Closed-walk bounds for the Γ-matrix Kitaev model on the pendant-spin hyperhoneycomb lattice, K = (1, 1, 1)

Spins 3/2, each with five anticommuting Hermitian matrices Γ that square to 1, sit on the infinite hyperhoneycomb lattice with one extra site hanging from every site. Its 3D cell has eight sites (A1 to A4, B1 to B4), and A2(0,1,0) is A2 shifted by (0,1,0) cells. Each cell's ten bonds form three symmetry classes:
class 1, K₁ = 1: A1–A3, A2–A4 (making dimers)
class 2, K₂ = 1: A1–A2, A1–A2(0,1,0), A3–A4(0,0,1), A3–A4(−1,0,1) (making chains)
class 3, K₃ = 1: A1–B1, A2–B3, A3–B4, A4–B2 (to the pendant sites, making dimers)
A site uses a different Γ for each of its bonds in H = Σ K ΓᵢΓⱼ. Bound the ground-state energy per site, e, without assuming a flux sector.

Bounds are rounded outwards (lower ones down, upper ones up). Gaps come from the printed bounds.

Kitaev's mapping turns H into free Majorana fermions with conserved bond signs uᵢⱼ = −uⱼᵢ = ±1. For the best signs, e = −⟨|ε|⟩/2, averaged over the eigenvalues ε of Mᵢⱼ = iKuᵢⱼ. Row sums show |ε| ≤ 4. The moments μₙ = ⟨εⁿ⟩ count closed walks, and odd loops cancel against their reverses. Let w₁, w₂, w₃, w₄, w₅ be the mean product of iu around these loops, from −1 (π flux) to 1:
w₁: A1–A2–A4–A3(1,0,−1)–A4(1,0,0)–A2(1,0,0)–A1(1,0,0)–A3(1,0,0)–A4(0,0,1)–A3, four decagons a cell
w₂: A1–A2–A4–A3(1,0,−1)–A4(1,0,0)–A2(1,0,0)–A1(1,0,0)–A2(1,1,0)–A4(1,1,0)–A3(1,1,−1)–A4(0,1,0)–A2(0,1,0), two dodecagons a cell
w₃: A1–A2–A4–A3(1,0,−1)–A1(1,0,−1)–A2(1,1,−1)–A1(1,1,−1)–A3(1,1,−1)–A4(1,1,0)–A2(1,1,0)–A1(1,0,0)–A3(1,0,0)–A4(0,0,1)–A3, four 14-site loops a cell
w₄: A1–A2–A4–A3(1,0,−1)–A4(1,0,0)–A3(2,0,−1)–A4(2,0,0)–A2(2,0,0)–A1(2,0,0)–A3(2,0,0)–A4(1,0,1)–A3(1,0,0)–A4(0,0,1)–A3, four 14-site loops a cell
w₅: A1–A2–A4–A3(1,0,−1)–A4(1,0,0)–A2(1,0,0)–A1(1,0,0)–A2(1,1,0)–A1(1,1,0)–A3(1,1,0)–A4(0,1,1)–A3(0,1,0)–A1(0,1,0)–A2(0,1,0), four 14-site loops a cell
With ΣK² = 4 at A1 and 1 at B1,
  μ₂ = 5/2
  μ₄ = 29/2
  μ₆ = 103
  μ₈ = 1589/2
  μ₁₀ = 12845/2 + 10w₁
  μ₁₂ = 53545 + 360w₁ + 6w₂
  μ₁₄ = 912749/2 + 7770w₁ + 252w₂ + 14w₃ + 14w₄ + 14w₅

Cauchy–Schwarz gives e ≥ −√μ₂/2 ≥ −0.7906. An even polynomial that touches t = |ε| from above at 1 and 3 uses more:
  171 + 235t² − 23t⁴ + t⁶ − 384t = (t − 1)²(t − 3)²(19 + 8t + t²) ≥ 0.
Averaging gives 384⟨|ε|⟩ ≤ 528 for any flux. So e ≥ −11/16 = −0.6875.

For a trial sector, take u = 1 along each bond as listed, but −1 on A2–A4, repeated in every cell. Then w₁ = 1, w₂ = 1, w₃ = 1, w₄ = 1 and w₅ = 1, and this sector has μ₄ = 29/2 and μ₆ = 103. Hölder's inequality gives e ≤ −√(μ₂³/μ₄)/2 ≤ −0.5190, and polynomials under |ε| of degree 8, 12, 16, 20 and 32 give −0.5857, −0.6111, −0.6269, −0.6370 and −0.6472. An uncertified band sum is −0.6514.

Any even polynomial above |ε| on [0, 4] bounds e from below once every loop is given its worst flux. A linear program picks one of each degree, and Sturm's theorem checks it. The last two columns describe the uncertified optimum, and like the gap they use the loop relations.
degree | loop types | e ≥ | with loop relations | relative gap to −0.6472 | touches at t | w₁, w₂, w₃, w₄
2 | 0 | −0.7906 | −0.7906 | 22% | 1.6 | –
4 | 0 | −0.7441 | −0.7441 | 15% | 1.4, 4.0 | –
6 | 0 | −0.6818 | −0.6818 | 5.3% | 0.9, 2.7 | –
8 | 0 | −0.6756 | −0.6756 | 4.4% | 0.8, 2.6, 4.0 | –
10 | 1 | −0.6631 | −0.6631 | 2.5% | 0.7, 2.1, 2.9 | 1
12 | 2 | −0.6609 | −0.6608 | 2.1% | 0.6, 2.0, 2.9, 4.0 | 1, 1
14 | 5 | −0.6564 | −0.6563 | 1.4% | 0.6, 1.7, 2.5, 3.0 | 0.04, 1, 1, 1
16 | 7 | −0.6556 | −0.6555 | 1.3% | 0.6, 1.6, 2.5, 3.0, 4.0 | 0.10, 1, −0.79, 1
18 | 18 | −0.6540 | −0.6539 | 1.0% | 0.5, 1.4, 2.2, 2.8, 3.1 | 0.35, 0.61, 0.35, 0.22
20 | 35 | −0.6536 | −0.6535 | 0.97% | 0.5, 1.3, 2.1, 2.7, 3.1, 4.0 | 0.47, 0.72, 0.58, 0.44
Loops of types 1 and 2 merge into one of type 5, whose sign is their product. That relation requires w₁ + w₂ − w₅ ≤ 1. Without the relations, the optimum at degree 18 has w₁ = 0.47, w₂ = 1 and w₅ = −0.81, which makes the left side 2.28.

The best lower bound is the table's entry for degree 20 with loop relations, from a separate polynomial that isn't printed. So −0.6535 ≤ e ≤ −0.6472. The 0.0063 between the bounds is too wide for this energy argument to fix the sign of w₁, w₂ or w₃. Only w₁, w₂ and w₃ were tested in this way.